The vorticity at which a superconducting ring nucleates in a non-uniform field

The linearized Ginzburg–Landau operator H = (−i∇ − A)² − 6r² acts on the continuum ring 2/3 < r < 1, with ∂ψ/∂r = 0 at r = 2/3 and ∂ψ/∂r = 0 at r = 1. The field is B = 10 + 4r², in the hole too, plus a line of 0.25 flux quanta at the centre, so A_φ = 0.25/r + 5r + r³. Which angular factor e^(imφ) has the lowest level E, and what is E?

Bounds, including those on the potential, are rounded outwards (lower ones down, upper ones up). Gaps come from the printed numbers.

The enclosed flux is Φ = 0.25 + 5r² + r⁴ quanta, and sector m has the potential (m − Φ)²/r² − 6r². Since 865/324 ≤ Φ ≤ 6.25, any m < 2 or m > 7 has a higher potential everywhere than the nearer of those two, and can't be lowest. Put r = 2/3 + (1/3)x and call the radial function f(x). For f > 0 obeying the boundary conditions, a sector's lowest level lies within the range of Hf/f (Barta). When its numerator and denominator are expanded in x^j(1 − x)^(n − j), with n the larger degree, Hf/f is a weighted mean of the ratios of their coefficients. Numerical solutions suggest separating the sectors at −2.3.

The potential alone exceeds −1.7 for m = 2.

m = 4: Hf = [−(419904 + 419904x + 104976x²)f″ − (209952 + 104976x)f′ + (61345 − 979808x + 294568x² + 378304x³ + 119224x⁴ + 24448x⁵ + 3232x⁶ + 256x⁷ + 16x⁸)f]/(46656 + 46656x + 11664x²), with f′(1) = 0 and f′(0) = 0.
  f = 49 + 11x² − 18x³ + 8x⁴, f′ = 22x − 54x² + 32x³,
  Hf/f = (−6231983 − 16517792x + 26865939x² − 23368338x³ + 13772600x⁴ − 7781392x⁵ − 2983096x⁶ + 1161872x⁷ + 550064x⁸ + 140224x⁹ + 21424x¹⁰ + 1760x¹¹ + 128x¹²)/(2286144 + 2286144x + 1084752x² − 326592x³ − 338256x⁴ + 163296x⁵ + 93312x⁶).
The ratios are −6231983/2286144 ≈ −2.73, −91301588/29719872 ≈ −3.07, −566140651/177117840 ≈ −3.20, −2034223768/639210528 ≈ −3.18, −4797842452/1554391296 ≈ −3.09, −7901549976/2680923744 ≈ −2.95, −9382485438/3360724992 ≈ −2.79, −8150024736/3084078240 ≈ −2.64, −5184920079/2056153248 ≈ −2.52, −2382285492/971541216 ≈ −2.45, −759244023/309037680 ≈ −2.46, −151847784/59486400 ≈ −2.55, −14368590/5248800 ≈ −2.74, all below −2.3.

m = 3: Hf = [−(419904 + 419904x + 104976x²)f″ − (209952 + 104976x)f′ − (112967 + 430304x − 473416x² − 399040x³ − 121816x⁴ − 24448x⁵ − 3232x⁶ − 256x⁷ − 16x⁸)f]/(46656 + 46656x + 11664x²).
  f = 10 − 3x² + 2x³, f′ = −6x + 6x²,
  Hf/f = (1389754 − 5562752x + 34213x² + 3165810x³ − 1062696x⁴ − 5808x⁵ + 464952x⁶ + 172848x⁷ + 39360x⁸ + 5696x⁹ + 464x¹⁰ + 32x¹¹)/(466560 + 466560x − 23328x² − 46656x³ + 58320x⁴ + 23328x⁵).
The ratios are 1389754/466560 ≈ 2.98, 9724542/5598720 ≈ 1.74, 20843163/30303072 ≈ 0.69, −17540703/97720992 ≈ −0.18, −183415968/208797264 ≈ −0.88, −442039680/310693968 ≈ −1.42, −600037470/328936464 ≈ −1.82, −518425434/248128272 ≈ −2.09, −289991826/130905072 ≈ −2.22, −100606374/46084464 ≈ −2.18, −19033461/9762768 ≈ −1.95, −1358127/944784 ≈ −1.44, all above −2.3.

m = 5: Hf = [−(419904 + 419904x + 104976x²)f″ − (209952 + 104976x)f′ + (445609 − 1529312x + 115720x² + 357568x³ + 116632x⁴ + 24448x⁵ + 3232x⁶ + 256x⁷ + 16x⁸)f]/(46656 + 46656x + 11664x²).
  f = 16 + 10x² − 13x³ + 6x⁴ − x⁵, f′ = 20x − 39x² + 24x³ − 5x⁴,
  Hf/f = (−1268336 − 4313600x + 12816122x² − 29956613x³ + 24948166x⁴ − 4534593x⁵ − 1206720x⁶ + 762048x⁷ + 56976x⁸ − 9400x⁹ − 8224x¹⁰ − 1904x¹¹ − 160x¹² − 16x¹³)/(746496 + 746496x + 653184x² − 139968x³ − 209952x⁴ + 81648x⁵ + 23328x⁶ − 11664x⁷).
The ratios are −1268336/746496 ≈ −1.70, −20801968/10450944 ≈ −1.99, −137877286/67837824 ≈ −2.03, −536420967/269811648 ≈ −1.99, −1425583494/732289248 ≈ −1.95, −2780968986/1429924752 ≈ −1.94, −4097658564/2064084768 ≈ −1.99, −4571078994/2227928976 ≈ −2.05, −3807917892/1797002496 ≈ −2.12, −2308142304/1069320528 ≈ −2.16, −976631094/456225696 ≈ −2.14, −269046927/132164784 ≈ −2.04, −42239718/23304672 ≈ −1.81, −2716254/1889568 ≈ −1.44, all above −2.3.

m = 6: Hf = [−(419904 + 419904x + 104976x²)f″ − (209952 + 104976x)f′ + (1039825 − 2078816x − 63128x² + 336832x³ + 114040x⁴ + 24448x⁵ + 3232x⁶ + 256x⁷ + 16x⁸)f]/(46656 + 46656x + 11664x²).
  f = 3 + 3x² − 2x³, f′ = 6x − 6x²,
  Hf/f = (600051 − 4976736x + 7968939x² − 5416034x³ + 4310368x⁴ + 1210096x⁵ − 321848x⁶ − 153968x⁷ − 39152x⁸ − 5696x⁹ − 464x¹⁰ − 32x¹¹)/(139968 + 139968x + 174960x² + 46656x³ − 58320x⁴ − 23328x⁵).
The ratios are 600051/139968 ≈ 4.29, 1623825/1679616 ≈ 0.97, −8795616/9272880 ≈ −0.95, −58640288/31014576 ≈ −1.89, −151327590/69599088 ≈ −2.17, −218766402/109629936 ≈ −2.00, −178669044/123230160 ≈ −1.45, −54882684/98502480 ≈ −0.56, 39084363/54692496 ≈ 0.71, 48686265/20027088 ≈ 2.43, 20304108/4339008 ≈ 4.68, 3175524/419904 ≈ 7.56, all above −2.3.

m = 7: Hf = [−(419904 + 419904x + 104976x²)f″ − (209952 + 104976x)f′ + (1843993 − 2628320x − 241976x² + 316096x³ + 111448x⁴ + 24448x⁵ + 3232x⁶ + 256x⁷ + 16x⁸)f]/(46656 + 46656x + 11664x²).
  f = 2 + 3x² − 2x³, f′ = 6x − 6x²,
  Hf/f = (1168562 − 3996928x + 10086875x² − 9051186x³ + 4753608x⁴ + 1481136x⁵ − 291384x⁶ − 149040x⁷ − 39168x⁸ − 5696x⁹ − 464x¹⁰ − 32x¹¹)/(93312 + 93312x + 163296x² + 46656x³ − 58320x⁴ − 23328x⁵).
The ratios are 1168562/93312 ≈ 12.52, 8857254/1119744 ≈ 7.91, 34388505/6228576 ≈ 5.52, 94681659/21111840 ≈ 4.48, 201465720/48183984 ≈ 4.18, 329141448/77297328 ≈ 4.26, 405150822/88448112 ≈ 4.58, 370621170/71838576 ≈ 5.16, 246062286/40415760 ≈ 6.09, 112214970/14941584 ≈ 7.51, 31236921/3254256 ≈ 9.60, 3956283/314928 ≈ 12.56, all above −2.3.

So the ground state has m = 4. Polynomials fitted to flatten Hf/f about the numerical energies, checked exactly, for it and for m = 5, which lies about 0.820 higher:
degree | E ≥ | E ≤ | m = 5 level ≥ | ≤ | E's gap/splitting | seconds
3 | −4.3 | 0.4 | −4.0 | 2.2 | 5.7 | 0.01
4 | −2.98 | −2.53 | −2.27 | −1.59 | 0.55 | 0.01
6 | −2.776 | −2.760 | −1.975 | −1.921 | 0.020 | 0.02
8 | −2.76843 | −2.76786 | −1.9491 | −1.9475 | 7.0e-4 | 0.03
11 | −2.7681495 | −2.7681473 | −1.9483146 | −1.9483074 | 2.7e-6 | 0.05

The candidate sectors' lowest levels are about 3.896 (m = 2), −0.857 (m = 3), −2.768 (m = 4), −1.948 (m = 5), 1.473 (m = 6) and 7.357 (m = 7). The commutator bound H ≥ B − 6r² would claim 8, which is false here: it omits a boundary term.

The lowest sector as B is scaled, with the flux line fixed:
factor | m | lower | upper
0.3 | 1 | −3.9352 | −3.9351
0.55 | 2 | −3.6316 | −3.6315
0.85 | 4 | −3.0226 | −3.0225
1 | 4 | −2.7682 | −2.7681
1.1 | 5 | −2.2748 | −2.2747